Raising a lower bound with T1 and T2 operators, a few at a time: 7 electrons in 6 orbitals of O=CH···H···CH₂CH=CH₂ with H1 1.22 Å from C2 and 1.49 Å from C5

The reacting complex O=CH···H···CH₂CH=CH₂, with H1 1.22 Å from C2 and 1.49 Å from C5, in a straight line. Bond lengths in Å: C2–O 1.19. We keep 7 electrons in 6 localized ROHF/6-31G orbitals of the doublet, and freeze the other 32. Filled in the mean field: 1 = sp(O), 2 = σ(H1–C2), 3 = π(C2–O). Half filled: 4 = sp(C2) − sp(C5). Empty: 5 = π*(C2–O), 6 = σ*(H1–C2).

Let a_p and b_p remove an up and a down electron from orbital p, and E_pq = a_p†a_q + b_p†b_q. Then H = Σ h_pq E_pq + ½ Σ (pq|rs) (E_pq E_rs − δ_qr E_ps) is defined by these rounded integrals, with h_pq = h_qp and (pq|rs) = (qp|rs) = (rs|pq). Any others are set to zero. That can drop small repulsion integrals. With that and the rounding, this H is only a model of the active space. Energies are in millihartree.
h11 = −3500, h22 = −2806, h33 = −3075, h44 = −1856, h55 = −2666, h66 = −1884, h12 = 30, h14 = −12, h16 = 3, h24 = −233, h26 = 52, h35 = 281, h46 = 341
(11|11) = 884, (11|22) = 250, (11|33) = 580, (11|44) = 194, (11|55) = 496, (11|66) = 259, (22|22) = 615, (22|33) = 333, (22|44) = 374, (22|55) = 403, (22|66) = 594, (33|33) = 570, (33|44) = 226, (33|55) = 531, (33|66) = 332, (44|44) = 448, (44|55) = 254, (44|66) = 398, (55|55) = 561, (55|66) = 396, (66|66) = 620
(13|13) = 66, (14|14) = 6, (15|15) = 53, (16|16) = 5, (23|23) = 11, (24|24) = 76, (25|25) = 26, (26|26) = 136, (34|34) = 4, (35|35) = 167, (36|36) = 7, (45|45) = 8, (46|46) = 75, (56|56) = 18
(11|12) = 4, (11|14) = 21, (11|16) = −17, (11|24) = 43, (11|26) = −29, (11|35) = −213, (11|46) = −58, (22|12) = −8, (22|14) = −10, (22|16) = 11, (22|24) = 71, (22|26) = 53, (22|35) = 85, (22|46) = −62, (33|12) = −4, (33|14) = 7, (33|16) = −4, (33|24) = 68, (33|26) = −49, (33|35) = −95, (33|46) = −75, (44|14) = −8, (44|16) = 3, (44|24) = −52, (44|26) = 12, (44|35) = 32, (44|46) = 61, (55|12) = −6, (55|14) = 3, (55|24) = 91, (55|26) = −69, (55|35) = −5, (55|46) = −93, (66|12) = −6, (66|14) = −8, (66|16) = 9, (66|24) = 44, (66|26) = 73, (66|35) = 75, (66|46) = −43
(12|16) = −2, (12|24) = −4, (12|26) = 4, (12|35) = −4, (12|46) = 3, (13|15) = −57, (14|16) = −5, (14|35) = −7, (14|46) = −2, (15|23) = −4, (15|25) = −7, (15|34) = −2, (15|36) = 3, (15|45) = −3, (15|56) = 4, (16|24) = 3, (16|35) = 8, (16|46) = −2, (23|25) = 16, (23|34) = 6, (23|36) = −7, (23|45) = 9, (23|56) = −12, (24|26) = −39, (24|35) = 27, (24|46) = −64, (25|34) = 8, (25|36) = −11, (25|45) = 14, (25|56) = −18, (26|35) = −22, (26|46) = 25, (34|36) = −5, (34|45) = 4, (34|56) = −6, (35|46) = −18, (36|45) = −6, (36|56) = 10, (45|56) = −11

E₀ is the lowest energy of this finite-basis H for 7 electrons with total spin 1/2. ⟨H⟩ is linear in the moments γ_pq = ⟨E_pq⟩ and Γ(pq|rs) = ⟨E_pq E_rs⟩ − δ_qr γ_ps, the spin-free one- and two-electron reduced density matrices (RDMs). As H is real, we can take the state to be real, with γ_pq = γ_qp and Γ(pq|rs) = Γ(rs|pq) = Γ(qp|sr). Minimizing ⟨H⟩ over all values of the moments that meet a chosen set of necessary conditions is a semidefinite program, and gives a lower bound (the variational 2-RDM method, or bootstrap).

Our operators are the excitations E_pq, the triplet excitations M_pq = √6 b_p†a_q, the singlet pairs S_pq = b_q a_p + b_p a_q, the triplet pairs T_pq = √6 a_q a_p, the hole pairs S† and T†, and c_p = √2 a_p and c†. The square roots only clear fractions. Averaging a state over all directions of its spin leaves γ and Γ unchanged, so we always do so, for trial states too. Then γ and Γ determine the averages of our operators' products, through ⟨a_p†a_q⟩ = γ_pq/2, ⟨a_p†b_r†b_s a_q⟩ = [2Γ(pq|rs) + Γ(ps|rq)]/6 and ⟨a_p†a_r†a_s a_q⟩ = [Γ(pq|rs) − Γ(ps|rq)]/6, and the same with a and b exchanged.

The N-representability conditions that we impose are:
- Sum rules, two for the number of electrons and one for the total spin: Σ γ_pp = 7, Σ_r Γ(pq|rr) = 6γ_pq and Σ Γ(pq|qp) = −12.
- The square O†O has ⟨O†O⟩ ≥ 0 for every real combination O of the operators in a chosen basis, so that their moment matrix ⟨A†B⟩ is positive semidefinite. It has a block for each type of operator, and the constant 1 counts as type E. Complete blocks give the P (S, T), Q (S†, T†) and G (E, M) conditions.

For a cubic operator O, the three-body terms cancel in the anticommutator {O†, O} = O†O + OO†, which we take as its square. So ⟨{O†, O}⟩ ≥ 0 is one more condition on the same moments (Erdahl). Cubic operators in the basis get blocks of their own, with entries ⟨{A†, B}⟩. The blocks Ec and Ma hold the products E_pq c_r (spin 1/2) and M_pq a_r (spin 3/2), and if complete they give the T2 condition. Sc and Ta hold S_pq c_r (spin 1/2) and T_pq a_r (spin 3/2), and give T1. Not all are independent, as S_pq c_r + S_qr c_p + S_rp c_q = 0.

This H is small enough to diagonalize, so we do that first. To make a trial state, we take the main kets of the exact lowest state, and optimize and round their amplitudes. This trial state, which we don't normalize, gives an upper bound. In its kets, pq creates the singlet pair a_p†b_q† + a_q†b_p†, pp creates a_p†b_p†, and a lone p creates a_p†.
ψ = 500|11 22 33 4⟩ − 102|11 22 55 4⟩ − 37|11 33 46 2⟩ − 37|11 33 66 4⟩ + 25|11 22 35 4⟩ + 19|11 33 44 2⟩ − 18|11 26 33 4⟩ + 15|11 22 45 3⟩ − 14|11 33 44 6⟩ − 13|22 33 55 4⟩ − 10|11 23 44 5⟩ − 8|11 33 55 4⟩ + 8|11 46 55 2⟩ + 8|11 55 66 4⟩ − 7|11 23 56 4⟩ + 7|11 33 66 2⟩ − 7|11 44 55 2⟩ − 6|11 22 56 3⟩ + 6|11 33 55 2⟩ − 5|11 22 33 6⟩ + 5|11 35 44 2⟩ + 3|11 44 55 6⟩ − 3|12 33 55 4⟩ + 2|11 23 46 5⟩ + 2|11 26 55 4⟩ − 2|11 35 66 4⟩ − 2|11 55 66 2⟩ − 2|22 33 55 1⟩ − 2|22 35 44 1⟩ − |11 35 44 6⟩ − |11 35 46 2⟩ − |11 45 66 3⟩ − |16 22 35 4⟩ − |33 44 55 2⟩ + |33 46 55 2⟩
Its energy is U ≈ −12606.707, and its correlation energy, counted from its first ket, is 58. The orbitals hold 2.00, 1.97, 1.91, 1.00, 0.09 and 0.02 electrons, each rounded separately. By the gap we mean U minus the lower bound, and by a gain or loss a rise or fall of the lower bound. We also use E₀ to judge our progress and decide when to stop.

We start with every linear and quadratic operator in the basis. The bound is then −12613.68.

At each step we look for single operators or small groups that would rule out the current minimizer, and shortlist them, mainly by cheap estimates that use ψ. We try each candidate by solving again, and keep the one that raises the bound most per operator. Those that we show or work through are picked afterwards: the winner, and a sample that favours large gains and violations. Choices are made before rounding, and ties or very near ties are broken arbitrarily. Gains, losses and computed bounds follow from the rounded gaps, so a very small gain or loss shows as zero. Moments, matrix entries, weights and other diagnostics are each rounded from unrounded values, so they can disagree in the last digits, or show as zero when small. Numbers are computed in floating point unless they are called proved. Proved bounds are rounded outwards, and the windows between them come from the printed numbers, as do percentages. By the minimizer we mean the optimal moments, taken near their analytic centre if they aren't unique.

In tables, O combines the new operators, and perhaps some already in the basis, so that its square has a negative average at the minimizer.

Step 1, showing only what we keep:
step | gap | add | O | ⟨{O†, O}⟩ | in ψ | gain
1 | 6.97 | T24a6 | T24a6 | −0.044 | 0.0024 | 1.46

The dual solution is a certificate: it writes ⟨H⟩ as the bound plus nonnegative terms, such as weighted squares. A term's slack is its value in ψ, so the slacks add up to the gap and show where the bound, or ψ, falls short. In a tight certificate, an operator's square can therefore have a large weight only if the operator nearly annihilates ψ. A certificate's split into squares isn't unique, so squares that we quote in different places can come from different splits.

Step 2. The gap is 5.51. We try 34 candidates, and show 7.
Slack in each block or other part of the certificate, leaving out any that rounds to zero: E 2.3, M 1.3, S 0.8, S† 0.6, T† 0.3, Ta 0.2.
The off-diagonal moments that lower the minimizer's energy most, relative to ψ, are Γ(26|26) = −0.178 (−0.145 in ψ; coefficient 136 in ⟨H⟩, counting every term with this moment), γ46 = −0.023 (−0.019 in ψ; coefficient 682 in ⟨H⟩), Γ(35|35) = −0.399 (−0.389 in ψ; coefficient 167 in ⟨H⟩) and Γ(24|33) = −0.095 (−0.084 in ψ; coefficient 136 in ⟨H⟩).
Gains from some candidates: E45c3 → 0.04; M23a5, M33a4 and M52a3 → 0.23; M23a5, M33a4, M52a3 and M63a5 → 0.30; M42a6, M44a6 and M62a6 → 0.05; S45c3 → 0.05; T23a5 → 0.03; T34a5 → 0.04.
A larger group can help where its members can't. So when progress is slow, we may also add many of a block's operators at once, and repeatedly drop those that the certificate needs least. Of the groups along the way that are small enough for one step (never over 14) and keep over 15% of the gain that the pruning starts with, we take the one that gains most per operator. Blocks that are hardly violated or lack fewer than four operators are left out. A dash means that the operators added gain too little to be worth pruning, or that pruning left no such group. In blocks Ec, Ma and Sc the pruning starts from only 64 of the missing operators.
block | lowest eigenvalue if complete | missing operators | gain from all | group left by pruning | its gain | per operator
Ec | −0.056 | 216 | 4.70 | E25c3, E32c5, E35c6, E36c3, E42c2, E42c6, E43c3, E43c5, E44c6, E46c2, E46c6, E54c5, E55c4, E56c5 | 1.28 | 0.091
Ma | −0.025 | 90 | 2.15 | M22a4, M22a6, M24a6, M33a4, M34a5, M42a4, M44a6, M52a5, M53a6, M54a5, M62a4, M62a6, M64a6 | 0.90 | 0.069
Sc | −0.055 | 90 | 4.02 | S22c4, S22c6, S24c6, S45c3, S46c2, S55c6, S66c4 | 1.07 | 0.15
Ta | −0.0083 | 19 | 0.09 | – | – | –
We keep S22c4, S22c6, S24c6, S45c3, S46c2, S55c6 and S66c4.

Step 3. The gap is 4.44. We try 49 candidates, and show 6.
Gains from some candidates: E25c3, E43c3 and E43c5 → 0.09; S25c3 → 0.07; S25c3 and S34c5 → 0.18; S33c2 → 0.07; S44c3 and S45c2 → 0.04; T35a6 → 0.01.
We again add many operators at once and prune them. In blocks Ec, Ma and Sc the pruning starts from only 64 of the missing operators.
block | lowest eigenvalue if complete | missing operators | gain from all | group left by pruning | its gain | per operator
Ec | −0.047 | 216 | 3.63 | E32c3, E32c5, E33c2, E33c4, E33c6, E34c3, E34c5, E35c2, E36c3, E46c2, E53c2, E54c5, E55c4, E56c3 | 0.48 | 0.034
Ma | −0.028 | 90 | 1.66 | M22a5, M23a4, M23a6, M33a5, M42a3, M53a5 | 0.33 | 0.055
Sc | −0.056 | 83 | 2.95 | S23c5, S33c2, S55c2, S56c3, S66c2 | 0.53 | 0.11
Ta | −0.0038 | 19 | 0.05 | – | – | –
We keep S23c5, S33c2, S55c2, S56c3 and S66c2.
Along the way we also measured S33c2, S55c2, S56c3 and S66c2 together, which would have gained 0.43. That is more per operator than our choice, but we passed them over for gaining too little in all.

Steps 4 to 6, showing only what we keep:
step | gap | add | O | ⟨{O†, O}⟩ | in ψ | gain
4 | 3.91 | S34c5 | S34c5 | −0.0075 | 0.017 | 0.18
5 | 3.73 | S55c4 | S34c5 + 0.5 S23c5 − 0.08 S55c4 + 0.02 S55c6 | −0.0084 | 0.013 | 0.17
6 | 3.56 | S25c3 | S25c3 + 0.6 S45c3 + 0.02 S55c4 − 0.01 S55c6 | −0.0045 | 0.0060 | 0.15

If a square averages to −v at the minimizer, forcing it up to zero should raise the bound by about kv²/2, where k is its stiffness. A new operator often gains more than that, since it allows other squares too. One extra solve gives the stiffness of every square: 1/k = gᵀ(∇²Φ)⁻¹g, where g is the gradient of that average with respect to the independent moments, and Φ = −μ Σ log det is the interior-point solver's barrier, summed over the blocks and scalar inequalities, at the central path's point with μ = gap/200.

Step 7. The gap is 3.41. We try 30 candidates, and show 8.
Slack by part: E 1.16, M 0.50, S 0.39, S† 0.36, T† 0.04, Sc 0.78, Ta 0.18.
Terms with most slack, taking at most one from each block: the square of E35 + 0.72 E24 − 0.7 E26 − 0.67 E46 + … with weight 93 has 0.43; the square of S24c6 − 0.89 S45c3 + 0.77 S23c5 + 0.58 S56c3 + … with weight 13 has 0.32.
Off the diagonal, the energy is lowered most by γ46 = −0.022 (−0.019 in ψ; coefficient 682 in ⟨H⟩), Γ(24|55) = −0.019 (−0.009 in ψ; coefficient 182 in ⟨H⟩) and Γ(26|26) = −0.159 (−0.145 in ψ; coefficient 136 in ⟨H⟩).
add | lowest eigenvector of the enlarged matrix | eigenvalue −v | eigenvector's square in ψ | k | kv²/2 | gain
S15c3 | 0.8 S56c3 − 0.4 S34c5 − 0.3 S55c2 + 0.3 S15c3 + … | −0.00077 | 0.0024 | 7600 | <0.01 | 0.02
S33c4 | 0.7 S56c3 + 0.3 S22c6 + 0.3 S34c5 + 0.03 S33c4 + … | −0.0021 | 0.0042 | 13000 | 0.03 | 0.05
S33c6 | 0.6 S34c5 + 0.6 S23c5 − 0.4 S33c6 − 0.3 S25c3 + … | −0.0094 | 0.0077 | 2100 | 0.09 | 0.13
S36c5 | 0.8 S36c5 − 0.4 S56c3 + 0.3 S55c2 + 0.2 S34c5 + … | −0.0072 | 0.0022 | 1200 | 0.03 | 0.07
S44c2 | 0.9 S44c2 − 0.2 S46c2 + 0.2 S23c5 − 0.2 S25c3 + … | −0.012 | 0.0085 | 940 | 0.07 | 0.13
S44c6 | 0.7 S24c6 − 0.4 S22c6 − 0.4 S44c6 − 0.4 S46c2 + … | −0.0023 | 0.0020 | 7000 | 0.02 | 0.05
T34a5 | 0.9 T24a6 − 0.4 T34a5 | −0.0016 | 0.0016 | 49000 | 0.06 | 0.11
T35a6 | 0.9 T24a6 + 0.4 T35a6 | −0.0010 | 0.0012 | 12000 | 0.01 | 0.03
We keep S33c6, which takes three electrons from π(C2–O) and σ*(H1–C2). The new certificate has S33c6 in the square of S46c2 − 0.89 S23c5 − 0.79 S24c6 + 0.6 S25c3 + 0.45 S33c6 + …, with weight 11, and its cross terms with S33c6 supply −12 of the coefficient −44 of Γ(26|53) in ⟨H⟩.

Step 8. The gap is 3.28. We try 31 candidates, and show 8.
(a) For A = S44c2, B = S22c4 and C = S55c4,
⟨{A†, A}⟩ = 8 − 4γ22 − 8γ44 + 4Γ(22|44) + 4Γ(44|44) = 0.002
⟨{A†, B}⟩ = 4γ24 − 4Γ(22|24) − 4Γ(24|44) = 0.19, ⟨{B†, B}⟩ = 8 − 8γ22 − 4γ44 + 4Γ(22|22) + 4Γ(22|44) = 3.94
⟨{A†, C}⟩ = −4Γ(25|45) = 0.11, ⟨{B†, C}⟩ = 4Γ(25|25) = −0.16, ⟨{C†, C}⟩ = 8 − 4γ44 − 8γ55 + 4Γ(44|55) + 4Γ(55|55) = 3.97
So O = A − 0.05B − 0.03C has ⟨{O†, O}⟩ = −0.011, against 0.0078 in ψ.
Adding S44c2 would give the enlarged matrix the lowest eigenvalue −0.013, whose eigenvector's square has stiffness 980, which suggests a gain of 0.08. It gains 0.17.
(b) The minimizer has Γ(24|42) = −0.976 (−0.981 in ψ; coefficient 76 in ⟨H⟩) and γ66 = 0.0229 (0.0215 in ψ). For A = T24a6 and B = T34a5,
⟨{A†, A}⟩ = 6 − 3γ22 − 3γ44 − 3γ66 + Γ(22|44) + Γ(22|66) − Γ(24|42) − Γ(26|62) + Γ(44|66) − Γ(46|64) = 0
⟨{A†, B}⟩ = Γ(23|65) − Γ(25|63) = 0.0042, ⟨{B†, B}⟩ = 6 − 3γ33 − 3γ44 − 3γ55 + Γ(33|44) + Γ(33|55) − Γ(34|43) − Γ(35|53) + Γ(44|55) − Γ(45|54) = 0.011
So O = A − 0.3B has ⟨{O†, O}⟩ = −0.0015, against 0.0018 in ψ.
Adding T34a5 would give eigenvalue −0.0014 and stiffness 61000, so we expect 0.06. It gains 0.10.
Gains from other candidates: S11c6 → 0.02; S24c3, S44c3 and S45c2 → 0.06; S35c6 → 0.04; S44c3, S44c5 and S45c2 → 0.07; S44c6 → 0.06; T35a6 → 0.03.
We keep S44c2, which takes three electrons from σ(H1–C2) and sp(C2) − sp(C5). To see why S44c2 and S22c4 go together, note that S44c2|11 33 44 2⟩ = S22c4|11 22 33 4⟩. These kets have amplitudes 19 and 500 in ψ, so they cancel in S44c2 − 0.038 S22c4. Its square averages to 0.0067 in ψ, against 0.013 for S44c2 alone. The new certificate has S44c2 in the square of S44c2 + 0.84 S23c5 − 0.65 S25c3 − 0.63 S66c2 + …, with weight 13.

Step 9. The gap is 3.11. We try 48 candidates, and show 5.
Gains from some candidates: M22a4, M33a4 and M64a6 → 0.00; S15c3 → 0.01; S44c6 → 0.08; T12a6 and T23a5 → 0.02; T34a5 → 0.06.
We again add many operators at once and prune them. In blocks Ec, Ma and Sc the pruning starts from only 64 of the missing operators.
block | lowest eigenvalue if complete | missing operators | gain from all | group left by pruning | its gain | per operator
Ec | −0.021 | 216 | 2.30 | E22c5, E23c4, E24c5, E42c3, E42c5, E43c6, E44c5, E46c5, E66c5 | 0.18 | 0.020
Ma | −0.011 | 90 | 0.95 | M22a4, M24a6, M32a3, M33a4, M35a6, M42a4, M44a6, M54a5, M55a6, M62a4, M62a6, M64a6 | 0.52 | 0.043
Sc | −0.024 | 73 | 1.62 | S11c2, S26c5, S33c4, S36c5, S44c3, S44c5, S44c6, S46c3 | 0.29 | 0.036
Ta | −0.0018 | 19 | 0.10 | – | – | –
We keep S44c6, which takes three electrons from sp(C2) − sp(C5) and σ*(H1–C2).

Step 10. The gap is 3.03. We try 48 candidates, and show 10.
The minimizer has Γ(23|54) = −0.022 (−0.012 in ψ; coefficient 18 in ⟨H⟩) and γ55 = 0.094 (0.088 in ψ). For A = S44c3, B = S44c5 and C = S45c2,
⟨{A†, A}⟩ = 8 − 4γ33 − 8γ44 + 4Γ(33|44) + 4Γ(44|44) = 0.019
⟨{A†, B}⟩ = −4γ35 + 4Γ(35|44) = 0.009, ⟨{B†, B}⟩ = 8 − 8γ44 − 4γ55 + 4Γ(44|44) + 4Γ(44|55) = 0.016
⟨{A†, C}⟩ = 2Γ(23|54) = −0.044, ⟨{B†, C}⟩ = 2γ24 − 2Γ(24|44) + 2Γ(25|54) = 0.012, ⟨{C†, C}⟩ = 4 − 2γ22 − 2γ44 − 2γ55 + Γ(22|44) + Γ(22|55) + 2Γ(44|55) + 2Γ(45|54) = 0.103
So O = A − 0.6B + 0.5C has ⟨{O†, O}⟩ = −0.011, against 0.023 in ψ.
Adding S44c3, S44c5 and S45c2 would give eigenvalue −0.0077 and stiffness 1000, so we expect 0.03. They gain 0.04, though none of them helps alone.
Other candidates:
add | eigenvector | −v | in ψ | k | kv²/2 | gain
E32c4, E34c4, E54c4 | 0.9 E54c4 + 0.5 E34c4 + 0.2 E32c4 | −0.0011 | 0.0044 | 11000 | 0.01 | 0.01
S11c2 | 0.6 S56c3 − 0.4 S45c3 − 0.4 S55c2 − 0.012 S11c2 + … | −0.00093 | 0.0047 | 77000 | 0.03 | 0.04
S14c2 | 0.7 S46c2 − 0.5 S24c6 − 0.3 S23c5 − 0.013 S14c2 + … | −0.00032 | 0.0035 | 60000 | <0.01 | 0.01
S14c6 | 0.5 S44c6 − 0.4 S44c2 − 0.3 S34c5 − 0.1 S14c6 + … | −0.00022 | 0.0038 | 18000 | <0.01 | 0.00
S24c5, S34c6, S44c5 | 0.9 S44c5 − 0.3 S34c6 + 0.3 S24c5 | −0.0083 | 0.013 | 240 | 0.01 | 0.00
S33c4 | 0.8 S56c3 − 0.3 S55c2 + 0.3 S22c6 + 0.04 S33c4 + … | −0.0022 | 0.0036 | 10000 | 0.02 | 0.05
S26c1 | 0.7 S26c1 + 0.4 S25c3 + 0.3 S22c6 + 0.3 S46c2 + … | −0.0017 | 0.0022 | 19000 | 0.03 | 0.05
T34a5 | T24a6 − 0.2 T34a5 | −0.00073 | 0.0017 | 110000 | 0.03 | 0.04
T35a6 | T24a6 + 0.3 T35a6 | −0.00091 | 0.0014 | 47000 | 0.02 | 0.04
We keep S33c4, which takes three electrons from π(C2–O) and sp(C2) − sp(C5).

Step 11. The gap is 2.976. We try 48 candidates, and show 9.
The minimizer has γ66 = 0.0230 (0.0215 in ψ) and γ14 = −0.0030 (0.0004 in ψ; coefficient −24 in ⟨H⟩). For A = T24a6, B = T34a5 and C = T12a6,
⟨{A†, A}⟩ = 6 − 3γ22 − 3γ44 − 3γ66 + Γ(22|44) + Γ(22|66) − Γ(24|42) − Γ(26|62) + Γ(44|66) − Γ(46|64) = 0
⟨{A†, B}⟩ = Γ(23|65) − Γ(25|63) = 0.0027, ⟨{B†, B}⟩ = 6 − 3γ33 − 3γ44 − 3γ55 + Γ(33|44) + Γ(33|55) − Γ(34|43) − Γ(35|53) + Γ(44|55) − Γ(45|54) = 0.011
⟨{A†, C}⟩ = 3γ14 + Γ(12|24) − Γ(14|22) − Γ(14|66) + Γ(16|64) = −0.0027, ⟨{B†, C}⟩ = 0, ⟨{C†, C}⟩ = 6 − 3γ11 − 3γ22 − 3γ66 + Γ(11|22) + Γ(11|66) − Γ(12|21) − Γ(16|61) + Γ(22|66) − Γ(26|62) = 0.02
So O = A − 0.2B + 0.1C has ⟨{O†, O}⟩ = −0.0010, against 0.0020 in ψ.
Adding T12a6 and T34a5 would give eigenvalue −0.0010 and stiffness 43000, so we expect 0.022. They gain 0.051, and separately they gain 0.009 and 0.041.
Other candidates:
add | eigenvector | −v | in ψ | k | kv²/2 | gain
S23c4, S24c5, S44c5 | S44c5 + 0.2 S24c5 − 0.08 S23c4 | −0.0081 | 0.013 | 230 | 0.008 | 0.008
S24c5, S34c6, S44c5 | 0.9 S44c5 − 0.3 S34c6 + 0.3 S24c5 | −0.010 | 0.012 | 240 | 0.012 | 0.010
S26c1 | 0.7 S26c1 + 0.4 S56c3 + 0.4 S25c3 + 0.3 S22c6 + … | −0.0019 | 0.0020 | 19000 | 0.034 | 0.060
S35c6 | 0.7 S56c3 + 0.4 S35c6 + 0.3 S23c5 + 0.2 S34c5 + … | −0.0015 | 0.0018 | 25000 | 0.028 | 0.053
S36c5 | 0.7 S36c5 − 0.5 S56c3 + 0.3 S55c2 − 0.3 S23c5 + … | −0.0030 | 0.0031 | 5000 | 0.023 | 0.053
S44c1 | 0.6 S24c6 + 0.4 S45c3 − 0.4 S46c2 − 0.1 S44c1 + … | −0.00028 | 0.0045 | 38000 | 0.001 | 0.008
T12a6, T34a5, T35a6 | T24a6 + 0.2 T35a6 + 0.2 T12a6 − 0.1 T34a5 | −0.0015 | 0.0017 | 26000 | 0.029 | 0.079
T34a5 | T24a6 − 0.2 T34a5 | −0.00063 | 0.0017 | 130000 | 0.026 | 0.041
We keep S26c1, which takes three electrons from sp(O), σ(H1–C2) and σ*(H1–C2). Since S26c1 takes an electron from the nearly empty σ*(H1–C2), and its adjoint puts an electron into the nearly full sp(O), both nearly annihilate ψ, and its square averages to only 0.0026 there. The new certificate has S26c1 in the square of S22c6 + 0.96 S26c1 + 0.95 S46c2 + 0.88 S24c6 + …, with weight 16.

Step 12. The gap is 2.916. We try 43 candidates, and show 6.
The minimizer has γ66 = 0.0230 (0.0215 in ψ). For A = T24a6 and B = T34a5,
⟨{A†, A}⟩ = 6 − 3γ22 − 3γ44 − 3γ66 + Γ(22|44) + Γ(22|66) − Γ(24|42) − Γ(26|62) + Γ(44|66) − Γ(46|64) = 0
⟨{A†, B}⟩ = Γ(23|65) − Γ(25|63) = 0.0027, ⟨{B†, B}⟩ = 6 − 3γ33 − 3γ44 − 3γ55 + Γ(33|44) + Γ(33|55) − Γ(34|43) − Γ(35|53) + Γ(44|55) − Γ(45|54) = 0.012
So O = A − 0.2B has ⟨{O†, O}⟩ = −0.00060, against 0.0019 in ψ.
Adding T34a5 would give eigenvalue −0.00059 and stiffness 130000, so we expect 0.023. It gains 0.039.
Other candidates:
add | eigenvector | −v | in ψ | k | kv²/2 | gain
M22a4, M33a4, M64a6 | 0.6 M22a4 + 0.6 M64a6 + 0.5 M33a4 | −0.0022 | 0.0059 | 5300 | 0.013 | 0.016
S14c6 | 0.5 S24c6 + 0.5 S26c1 + 0.4 S25c3 − 0.1 S14c6 + … | −0.00025 | 0.0028 | 29000 | 0.001 | 0.006
S24c5, S34c6, S44c5 | 0.9 S44c5 − 0.3 S34c6 + 0.3 S24c5 | −0.0088 | 0.012 | 240 | 0.009 | 0.009
S35c6 | 0.7 S56c3 + 0.5 S35c6 + 0.2 S23c5 + 0.2 S34c5 + … | −0.0020 | 0.0016 | 23000 | 0.046 | 0.071
S66c1 | 0.6 S56c3 − 0.4 S45c3 + 0.4 S66c2 + 0.07 S66c1 + … | −0.00030 | 0.0044 | 73000 | 0.003 | 0.012
We keep S35c6, which takes three electrons from π(C2–O), π*(C2–O) and σ*(H1–C2). Since S35c6 takes an electron from the nearly empty σ*(H1–C2), and its adjoint puts an electron into the nearly full π(C2–O), both nearly annihilate ψ, and its square averages to only 0.014 there. The new certificate has S35c6 in the square of S56c3 + 0.56 S46c2 + 0.44 S22c6 + 0.39 S35c6 − 0.32 S55c2 + …, with weight 39, and its cross terms with S35c6 supply −19 of the coefficient −44 of Γ(26|53) in ⟨H⟩.

Step 13. The gap is 2.845. We try 43 candidates, and show 10.
The minimizer has γ66 = 0.0228 (0.0215 in ψ). For A = T24a6 and B = T23a5,
⟨{A†, A}⟩ = 6 − 3γ22 − 3γ44 − 3γ66 + Γ(22|44) + Γ(22|66) − Γ(24|42) − Γ(26|62) + Γ(44|66) − Γ(46|64) = 0
⟨{A†, B}⟩ = Γ(34|56) − Γ(36|54) = 0.00136, ⟨{B†, B}⟩ = 6 − 3γ22 − 3γ33 − 3γ55 + Γ(22|33) + Γ(22|55) − Γ(23|32) − Γ(25|52) + Γ(33|55) − Γ(35|53) = 0.0075
So O = A − 0.2B has ⟨{O†, O}⟩ = −0.00024, against 0.0025 in ψ.
Adding T23a5 would give eigenvalue −0.00024 and stiffness 160000, so we expect 0.005. It gains 0.014.
Other candidates:
add | eigenvector | −v | in ψ | k | kv²/2 | gain
M22a4, M33a4, M64a6 | 0.7 M22a4 + 0.6 M64a6 + 0.5 M33a4 | −0.00052 | 0.0064 | 5100 | 0.001 | 0.001
S11c2 | 0.7 S56c3 − 0.4 S45c3 − 0.4 S55c2 − 0.012 S11c2 + … | −0.00095 | 0.0044 | 90000 | 0.041 | 0.053
S12c4 | 0.5 S46c2 − 0.5 S26c1 − 0.4 S24c6 + 0.008 S12c4 + … | −0.00012 | 0.0026 | 88000 | 0.001 | 0.005
S24c1 | 0.7 S26c1 + 0.5 S25c3 + 0.3 S46c2 + 0.014 S24c1 + … | −0.00036 | 0.0029 | 86000 | 0.006 | 0.018
S24c3, S44c3, S45c2 | 0.9 S44c3 + 0.4 S45c2 + 0.08 S24c3 | −0.014 | 0.0077 | 280 | 0.027 | 0.025
S35c1 | 0.6 S56c3 − 0.3 S24c6 − 0.3 S34c5 − 0.1 S35c1 + … | −0.00020 | 0.0034 | 86000 | 0.002 | 0.006
S44c3, S45c2, S46c3 | 0.9 S44c3 + 0.3 S45c2 + 0.3 S46c3 | −0.011 | 0.016 | 380 | 0.023 | 0.023
S66c1 | 0.6 S56c3 + 0.4 S66c2 − 0.4 S24c6 + 0.06 S66c1 + … | −0.00020 | 0.0039 | 97000 | 0.002 | 0.009
T34a5 | T24a6 − 0.2 T34a5 | −0.00055 | 0.0018 | 170000 | 0.026 | 0.040
We keep S11c2, which takes three electrons from sp(O) and σ(H1–C2).

Step 14. The gap is 2.792. We try 46 candidates, and show 6.
Gains from some candidates: M22a4, M33a4 and M64a6 → 0.001; S23c4, S44c5 and S46c3 → 0.003; S23c4, S44c5 and S46c5 → 0.004; S26c3 and S36c2 → 0.001; S44c3, S44c5 and S45c2 → 0.036; T34a5 → 0.040.
We again add many operators at once and prune them. In blocks Ec, Ma and Sc the pruning starts from only 64 of the missing operators.
block | lowest eigenvalue if complete | missing operators | gain from all | group left by pruning | its gain | per operator
Ec | −0.021 | 216 | 1.995 | E22c3, E22c5, E23c4, E24c5, E42c5, E43c2, E43c6, E44c3, E44c5, E46c5, E64c5, E66c3, E66c5 | 0.435 | 0.033
Ma | −0.012 | 90 | 0.837 | M22a4, M22a6, M23a5, M24a6, M32a5, M33a4, M35a6, M42a6, M44a6, M52a5, M62a4, M62a6, M64a6 | 0.475 | 0.037
Sc | −0.025 | 68 | 1.303 | S26c3, S26c5, S44c3, S44c5, S46c3, S66c3 | 0.515 | 0.086
Ta | −0.00093 | 19 | 0.067 | – | – | –
We keep S26c3, S26c5, S44c3, S44c5, S46c3 and S66c3.

Step 15. The gap is 2.277. We try 31 candidates, and show 7.
Terms with most slack: the square of S22c6 + 0.5 S46c2 − 0.44 S45c3 − 0.33 S44c2 + … with weight 53 has 0.27; the square of E35 + 0.27 E66 + 0.27 E22 − 0.97 + … with weight 216 has 0.23.
The minimizer has Γ(24|33) = −0.111 (−0.084 in ψ; coefficient 136 in ⟨H⟩) and Γ(23|54) = −0.021 (−0.012 in ψ; coefficient 18 in ⟨H⟩). For A = S44c3, B = S45c2, C = S24c3 and D = S56c4,
⟨{A†, A}⟩ = 8 − 4γ33 − 8γ44 + 4Γ(33|44) + 4Γ(44|44) = 0.025
⟨{A†, B}⟩ = 2Γ(23|54) = −0.041, ⟨{B†, B}⟩ = 4 − 2γ22 − 2γ44 − 2γ55 + Γ(22|44) + Γ(22|55) + 2Γ(44|55) + 2Γ(45|54) = 0.10
⟨{A†, C}⟩ = −4γ24 + 2Γ(24|33) + 4Γ(24|44) = −0.214, ⟨{B†, C}⟩ = γ35 + Γ(23|52) − Γ(34|45) − Γ(35|44) = 0.00, ⟨{C†, C}⟩ = 4 − 2γ22 − 2γ33 − 2γ44 + Γ(22|33) + 2Γ(22|44) + 2Γ(24|42) + Γ(33|44) = 1.91
⟨{A†, D}⟩ = −2Γ(35|46) − 2Γ(36|45) = −0.11, ⟨{B†, D}⟩ = γ26 + Γ(24|46) − Γ(25|56) − Γ(26|55) = 0.12, ⟨{C†, D}⟩ = −Γ(25|36) − Γ(26|35) = −0.07, ⟨{D†, D}⟩ = 4 − 2γ44 − 2γ55 − 2γ66 + Γ(44|55) + Γ(44|66) + 2Γ(55|66) + 2Γ(56|65) = 1.89
So O = A + 0.3B + 0.1C + 0.04D has ⟨{O†, O}⟩ = −0.018, against 0.0092 in ψ.
Adding S24c3, S45c2 and S56c4 would give eigenvalue −0.018 and stiffness 900, so we expect 0.15. They gain 0.233, and separately they gain 0.110, 0.004 and 0.039.
Other candidates:
add | eigenvector | −v | in ψ | k | kv²/2 | gain
S16c4 | 0.7 S46c2 − 0.5 S24c6 + 0.3 S26c1 − 0.1 S16c4 + … | −0.00039 | 0.0019 | 58000 | 0.004 | 0.014
S23c4, S34c2, S45c2 | 0.9 S44c3 + 0.3 S45c2 + 0.2 S44c5 − 0.1 S23c4 + … | −0.015 | 0.0082 | 1100 | 0.12 | 0.180
S24c3 | 0.8 S44c3 − 0.4 S26c5 + 0.4 S44c5 + 0.09 S24c3 + … | −0.0046 | 0.0060 | 2700 | 0.029 | 0.110
S24c3, S45c2 | 0.9 S44c3 + 0.3 S45c2 + 0.2 S44c5 + 0.1 S24c3 + … | −0.015 | 0.0088 | 990 | 0.11 | 0.170
S24c3, S45c2, S45c6 | 0.9 S44c3 + 0.3 S45c2 + 0.2 S26c3 + 0.1 S44c5 + … | −0.018 | 0.010 | 930 | 0.15 | 0.236
T34a5 | T24a6 − 0.2 T34a5 | −0.00055 | 0.0018 | 180000 | 0.027 | 0.040
We keep S24c3, which takes three electrons from σ(H1–C2), π(C2–O) and sp(C2) − sp(C5). Note that S44c3|11 33 44 2⟩ = −2 S24c3|11 22 33 4⟩. These kets have amplitudes 19 and 500 in ψ, so they cancel in S44c3 + 0.076 S24c3. Its square averages to 0.010 in ψ, against 0.023 for S44c3 alone. The new certificate has S24c3 in the square of S26c5 + 0.98 S26c3 − 0.52 S44c3 − 0.03 S24c3 + …, with weight 60.

Step 16. The gap is 2.167. We try 42 candidates, and show 7.
Gains from some candidates: S22c5 → 0.031; S23c4, S25c4 and S56c4 → 0.114; S23c4 and S36c4 → 0.074; S23c4, S36c4 and S46c5 → 0.163; S25c4 and S56c4 → 0.093; S45c2 → 0.060; T34a5 → 0.033.
We again add many operators at once and prune them. In blocks Ec and Ma the pruning starts from only 64 of the missing operators.
block | lowest eigenvalue if complete | missing operators | gain from all | group left by pruning | its gain | per operator
Ec | −0.012 | 216 | 1.370 | – | – | –
Ma | −0.012 | 90 | 0.624 | M22a4, M24a6, M32a3, M33a4, M35a6, M42a4, M42a6, M44a6, M54a5, M55a6, M62a4, M62a6, M64a6 | 0.338 | 0.026
Sc | −0.016 | 61 | 0.678 | S11c3, S22c3, S22c5, S44c1, S46c1, S55c3 | 0.120 | 0.020
Ta | −0.00067 | 19 | 0.040 | – | – | –
We keep S45c2, which takes three electrons from σ(H1–C2), sp(C2) − sp(C5) and π*(C2–O).

Steps 17 to 21, showing only what we keep:
step | gap | add | O | ⟨{O†, O}⟩ | in ψ | gain
17 | 2.107 | S45c6 | S44c3 + 0.9 S26c3 + 0.4 S45c2 + 0.1 S24c3 − 0.07 S45c6 | −0.0066 | 0.015 | 0.066
18 | 2.041 | S22c5 | S26c3 − 0.1 S46c3 + 0.06 S22c5 − 0.03 S45c6 + 0.02 S24c3 | −0.00056 | 0.0018 | 0.055
19 | 1.986 | T34a5 | T24a6 − 0.2 T34a5 | −0.00065 | 0.0019 | 0.043
20 | 1.943 | S14c2 | (no short one found with round coefficients and a sizeable violation) | – | – | 0.032
21 | 1.911 | S34c6 | (no short one found with round coefficients and a sizeable violation) | – | – | 0.031

At step 5 we also tried adding many operators at once and pruning them, but got no better small group. With 36 operators added, the bound is −12608.587 and the gap is 1.880. We stop here to keep the program small.

To judge what completing one block would gain, we can add up kv²/2 over the negative eigenvectors that it would have at the last minimizer:
block | lowest eigenvalue | Σ kv²/2 | gain
Ec | −0.0069 | 1.9 | 1.092
Ma | −0.0065 | 0.35 | 0.415
Sc | −0.0073 | 0.17 | 0.417
Ta | −0.0010 | 0.011 | 0.027
Completing every cubic block would leave a gap of 0.705.

To see which of the first 18 choices still matter, we take each out of the final basis in turn:
operators | gain when added | loss if removed now
T24a6 | 1.46 | 0.527
S22c4, S22c6, S24c6, S45c3, S46c2, S55c6, S66c4 | 1.07 | 2.61
S23c5, S33c2, S55c2, S56c3, S66c2 | 0.53 | 0.743
S34c5 | 0.18 | 0.416
S55c4 | 0.17 | 0.076
S25c3 | 0.15 | 0.187
S33c6 | 0.13 | 0.103
S44c2 | 0.17 | 0.108
S44c6 | 0.08 | 0.235
S33c4 | 0.05 | 0.094
S26c1 | 0.060 | 0.049
S35c6 | 0.071 | 0.091
S11c2 | 0.053 | 0.035
S26c3, S26c5, S44c3, S44c5, S46c3, S66c3 | 0.515 | 0.857
S24c3 | 0.110 | 0.209
S45c2 | 0.060 | 0.065
S45c6 | 0.066 | 0.097
S22c5 | 0.055 | 0.056

Call an orbital full if it holds over 1.5 electrons in ψ, empty if under 0.5, and otherwise half-full. This is what the bound loses when a whole class of operators is taken out of the basis, leaving aside the constant and any linear operators:
block | takes electrons from | puts them into | operators | loss
Sc | full, full, full | – | 2 | 0.186
Sc | full, full, half-full | – | 4 | 1.090
Sc | empty, full, full | – | 7 | 1.79
Sc | empty, full, half-full | – | 7 | 2.67
Sc | empty, empty, full | – | 6 | 1.081
Sc | full, half-full, half-full | – | 2 | 0.532
Sc | empty, half-full, half-full | – | 2 | 0.314
Sc | empty, empty, half-full | – | 3 | 0.828
Sc | empty, empty, empty | – | 1 | 0.092
Ta | empty, full, half-full | – | 2 | 0.527

A cheaper search takes the candidate with the highest score per operator at each step, without trying the others. Let −v be the lowest eigenvalue that the candidate's block would have at the minimizer, and s the average in ψ of that eigenvector's square. To offset the factors √6, we divide the violations in blocks Ma and Ta by 1.5 before comparing them. From the same start, each score picks up to 13 operators, and stops sooner if it finds no candidate that fits. These are its picks, and the gap after each:
By the violation v: S34c5 and S45c3 → 6.09; S33c4 → 5.94; S25c3 → 5.87; T24a6 → 5.37; S22c4, S24c6, S46c2 and S66c4 → 4.54; S36c5 → 4.45; S55c2 and S56c3 → 4.16; S33c2 → 3.92.
By the relative violation v/(v + s): T24a6 → 5.51; S45c3 → 5.46; S25c3 → 5.43; S44c6 → 5.41; T34a5 → 5.36; T35a6 → 5.35; S56c3 → 5.33; S55c2 → 5.28; S33c2 → 5.19; T23a5 → 5.18; S22c6 → 5.13; S36c5 → 5.09; S66c2 → 4.95.
By their product v²/(v + s): S34c5 and S45c3 → 6.09; T24a6 → 5.45; S24c3, S44c3 and S45c2 → 5.35; S23c4 and S44c5 → 5.24; S22c4, S24c6, S46c2 and S66c4 → 4.54; S25c3 → 4.49.
By the estimate kv²/2, capped at gap × v/(v + s): T24a6 → 5.51; M23a5, M33a4, M52a3 and M63a5 → 5.21; S22c4, S24c6, S46c2 and S66c4 → 4.87; S55c6 → 4.71; S35c6 → 4.56; S45c3 → 4.42; S25c3 → 4.32.
The search above, which also added many operators at once and pruned them, left 3.91 after 13 operators.

The sum-of-squares certificate for the conditions that we chose, rounded to rational numbers and verified in exact arithmetic, proves E₀ ≥ −12608.588. These are some of its main squares:
weight | operator | slack
208 | E35 + 0.26 E22 + 0.26 E66 − 0.9 + … | 0.19
91 | S26c3 + 0.65 S26c5 − 0.23 S44c5 − 0.19 S46c3 + … | 0.13
69 | S22c6 + 0.38 S34c5 − 0.38 S45c3 + 0.3 S56c3 + … | 0.15
66 | S24c6 − 0.31 S46c2 − 0.31 S44c6 − 0.24 S56c3 + … | 0.13
44 | S46c2 + 0.54 S25c3 − 0.3 S56c3 + 0.3 S26c1 + … | 0.08
34 | S56c3 + 0.43 S23c5 + 0.38 S35c6 − 0.3 S55c2 + … | 0.06
The sum E22 + E66 counts the electrons in σ(H1–C2) and σ*(H1–C2) together, and that number fluctuates much less than its parts: its variance is 0.0054 in ψ, against 0.037 for E22 alone.

With the trial state, we have proved −12608.588 ≤ E₀ ≤ −12606.707, a window of 1.881, or 3.2% of ψ's correlation energy. Our earlier diagonalization gave E₀ ≈ −12606.851, so the lower bound is off by 1.737 and the upper by 0.144.